Bounding H² instead of H: the Majorana–Hubbard model on a tree of six sites

The γᵢ are Hermitian, with γᵢγⱼ + γⱼγᵢ = 2δᵢⱼ, and act on 8 states, of both fermion parities. A string is a Hermitian product such as iγ₁γ₂, and squares to 1. Enclose the lowest eigenvalue E₀ of
  (a) H = −iγ₁γ₂ − iγ₂γ₃ − iγ₃γ₄ − iγ₃γ₅ − iγ₅γ₆ + γ₁γ₂γ₃γ₄
  (b) H = 3iγ₁γ₂ − 2iγ₂γ₃ + 3iγ₃γ₄ + 3iγ₃γ₅ − 2iγ₅γ₆ + 3γ₃γ₄γ₅γ₆

Bounds are rounded outwards (lower ones down, upper ones up). Percentages come from the rounded numbers as printed.

(a) A sum Σ aP of mutually anticommuting strings squares to Σ a², so it is at least −√(Σ a²). Splitting the terms into such groups,
  −iγ₂γ₃ − iγ₃γ₄ − iγ₃γ₅ ≥ −√(1 + 1 + 1) = −√3
  −iγ₁γ₂ + γ₁γ₂γ₃γ₄ − iγ₅γ₆ ≥ −3 (term by term)
and E₀ ≥ −3 − √3 ≥ −4.7321.

In H², only commuting pairs leave cross terms:
  2(−iγ₁γ₂)(−iγ₃γ₄) = −2γ₁γ₂γ₃γ₄
  2(−iγ₁γ₂)(−iγ₃γ₅) = −2γ₁γ₂γ₃γ₅
  2(−iγ₁γ₂)(−iγ₅γ₆) = −2γ₁γ₂γ₅γ₆
  2(−iγ₁γ₂)(γ₁γ₂γ₃γ₄) = 2iγ₃γ₄
  2(−iγ₂γ₃)(−iγ₅γ₆) = −2γ₂γ₃γ₅γ₆
  2(−iγ₂γ₃)(γ₁γ₂γ₃γ₄) = 2iγ₁γ₄
  2(−iγ₃γ₄)(−iγ₅γ₆) = −2γ₃γ₄γ₅γ₆
  2(−iγ₃γ₄)(γ₁γ₂γ₃γ₄) = 2iγ₁γ₂
  2(−iγ₅γ₆)(γ₁γ₂γ₃γ₄) = −2iγ₁γ₂γ₃γ₄γ₅γ₆
So H² = 6 − 2γ₁γ₂γ₃γ₄ − 2γ₁γ₂γ₃γ₅ − 2γ₁γ₂γ₅γ₆ + 2iγ₃γ₄ − 2γ₂γ₃γ₅γ₆ + 2iγ₁γ₄ − 2γ₃γ₄γ₅γ₆ + 2iγ₁γ₂ − 2iγ₁γ₂γ₃γ₄γ₅γ₆.

Grouping again,
  2iγ₁γ₄ + 2iγ₃γ₄ ≤ √(4 + 4) = 2√2
  −2γ₁γ₂γ₃γ₅ − 2γ₁γ₂γ₅γ₆ − 2γ₂γ₃γ₅γ₆ ≤ √(4 + 4 + 4) = 2√3
  2iγ₁γ₂ − 2γ₁γ₂γ₃γ₄ − 2γ₃γ₄γ₅γ₆ − 2iγ₁γ₂γ₃γ₄γ₅γ₆ ≤ 8 (term by term)
Thus H² ≤ 14 + 2√2 + 2√3 and E₀ ≥ −4.5048.

For an upper bound, start from the state with iγ₁γ₂ = iγ₃γ₄ = iγ₅γ₆ = 1. With c = cos θ and s = sin θ, U = exp(iθG/2) has U†PU = cP + i·sPG if P anticommutes with G. Apply U in turn for
  G = iγ₁γ₃, c₁ = 15/17, s₁ = −8/17
  G = iγ₃γ₆, c₂ = 24/25, s₂ = 7/25
Only products of the fixed strings have nonzero means in the starting state, so ⟨iγ₁γ₂⟩ = c₁ = 15/17, ⟨iγ₂γ₃⟩ = −s₁c₂ = 192/425, ⟨iγ₃γ₄⟩ = c₁c₂ = 72/85, ⟨iγ₃γ₅⟩ = s₂ = 7/25, ⟨iγ₅γ₆⟩ = c₂ = 24/25, ⟨γ₁γ₂γ₃γ₄⟩ = −c₂ = −24/25. This gives ⟨H⟩ = −15/17 − 192/425 − 72/85 − 7/25 − 24/25 − 24/25 = −1862/425 ≤ −4.3811.

Hence −4.5048 ≤ E₀ ≤ −4.3811, a gap of 2.8% of the trial energy's depth below the spectrum's mean (at 0). Numerically (uncertified) E₀ ≈ −4.3855, so the lower bound has 96% of the slack.

(b) Grouping the terms,
  −2iγ₂γ₃ + 3iγ₃γ₄ + 3iγ₃γ₅ ≥ −√(4 + 9 + 9) = −√22
  3iγ₁γ₂ − 2iγ₅γ₆ + 3γ₃γ₄γ₅γ₆ ≥ −8 (term by term)
and E₀ ≥ −8 − √22 ≥ −12.6905.

The cross terms are
  2(3iγ₁γ₂)(3iγ₃γ₄) = −18γ₁γ₂γ₃γ₄
  2(3iγ₁γ₂)(3iγ₃γ₅) = −18γ₁γ₂γ₃γ₅
  2(3iγ₁γ₂)(−2iγ₅γ₆) = 12γ₁γ₂γ₅γ₆
  2(3iγ₁γ₂)(3γ₃γ₄γ₅γ₆) = 18iγ₁γ₂γ₃γ₄γ₅γ₆
  2(−2iγ₂γ₃)(−2iγ₅γ₆) = −8γ₂γ₃γ₅γ₆
  2(3iγ₃γ₄)(−2iγ₅γ₆) = 12γ₃γ₄γ₅γ₆
  2(3iγ₃γ₄)(3γ₃γ₄γ₅γ₆) = −18iγ₅γ₆
  2(3iγ₃γ₅)(3γ₃γ₄γ₅γ₆) = 18iγ₄γ₆
  2(−2iγ₅γ₆)(3γ₃γ₄γ₅γ₆) = 12iγ₃γ₄
So H² = 44 − 18γ₁γ₂γ₃γ₄ − 18γ₁γ₂γ₃γ₅ + 12γ₁γ₂γ₅γ₆ + 18iγ₁γ₂γ₃γ₄γ₅γ₆ − 8γ₂γ₃γ₅γ₆ + 12γ₃γ₄γ₅γ₆ − 18iγ₅γ₆ + 18iγ₄γ₆ + 12iγ₃γ₄. Shifting H cancels iγ₅γ₆: (H − 9/2)² = 257/4 − 18γ₁γ₂γ₃γ₄ − 18γ₁γ₂γ₃γ₅ + 12γ₁γ₂γ₅γ₆ + 18iγ₁γ₂γ₃γ₄γ₅γ₆ − 27iγ₁γ₂ − 8γ₂γ₃γ₅γ₆ + 18iγ₂γ₃ − 15γ₃γ₄γ₅γ₆ − 15iγ₃γ₄ + 18iγ₄γ₆ − 27iγ₃γ₅.

Grouping again,
  −27iγ₁γ₂ − 8γ₂γ₃γ₅γ₆ ≤ √(729 + 64) = √793
  18iγ₂γ₃ − 15iγ₃γ₄ − 27iγ₃γ₅ ≤ √(324 + 225 + 729) = 3√142
  −18γ₁γ₂γ₃γ₄ − 18γ₁γ₂γ₃γ₅ ≤ √(324 + 324) = 18√2
  18iγ₄γ₆ + 12γ₁γ₂γ₅γ₆ ≤ √(324 + 144) = 6√13
  −15γ₃γ₄γ₅γ₆ + 18iγ₁γ₂γ₃γ₄γ₅γ₆ ≤ 33 (term by term)
Thus (H − 9/2)² ≤ 389/4 + 18√2 + 6√13 + 3√142 + √793 and E₀ ≥ −9.9309.

For an upper bound, start from the state with iγ₁γ₂ = iγ₃γ₅ = −1, iγ₄γ₆ = 1. Apply U in turn for
  G = iγ₁γ₃, c₁ = 40/41, s₁ = 9/41
  G = iγ₃γ₆, c₂ = 24/25, s₂ = −7/25
Then ⟨iγ₁γ₂⟩ = ⟨γ₃γ₄γ₅γ₆⟩ = −c₁ = −40/41, ⟨iγ₂γ₃⟩ = s₁c₂ = 216/1025, ⟨iγ₃γ₄⟩ = s₂ = −7/25, ⟨iγ₃γ₅⟩ = −c₁c₂ = −192/205, ⟨iγ₅γ₆⟩ = c₁s₂ = −56/205. This gives ⟨H⟩ = 3·(−40/41) − 2·(216/1025) + 3·(−7/25) + 3·(−192/205) − 2·(−56/205) + 3·(−40/41) = −9613/1025 ≤ −9.3785.

Hence −9.9309 ≤ E₀ ≤ −9.3785, a gap of 5.9% of the trial energy's depth below the spectrum's mean (at 0). Numerically E₀ ≈ −9.3795, so the lower bound has over 99% of the slack.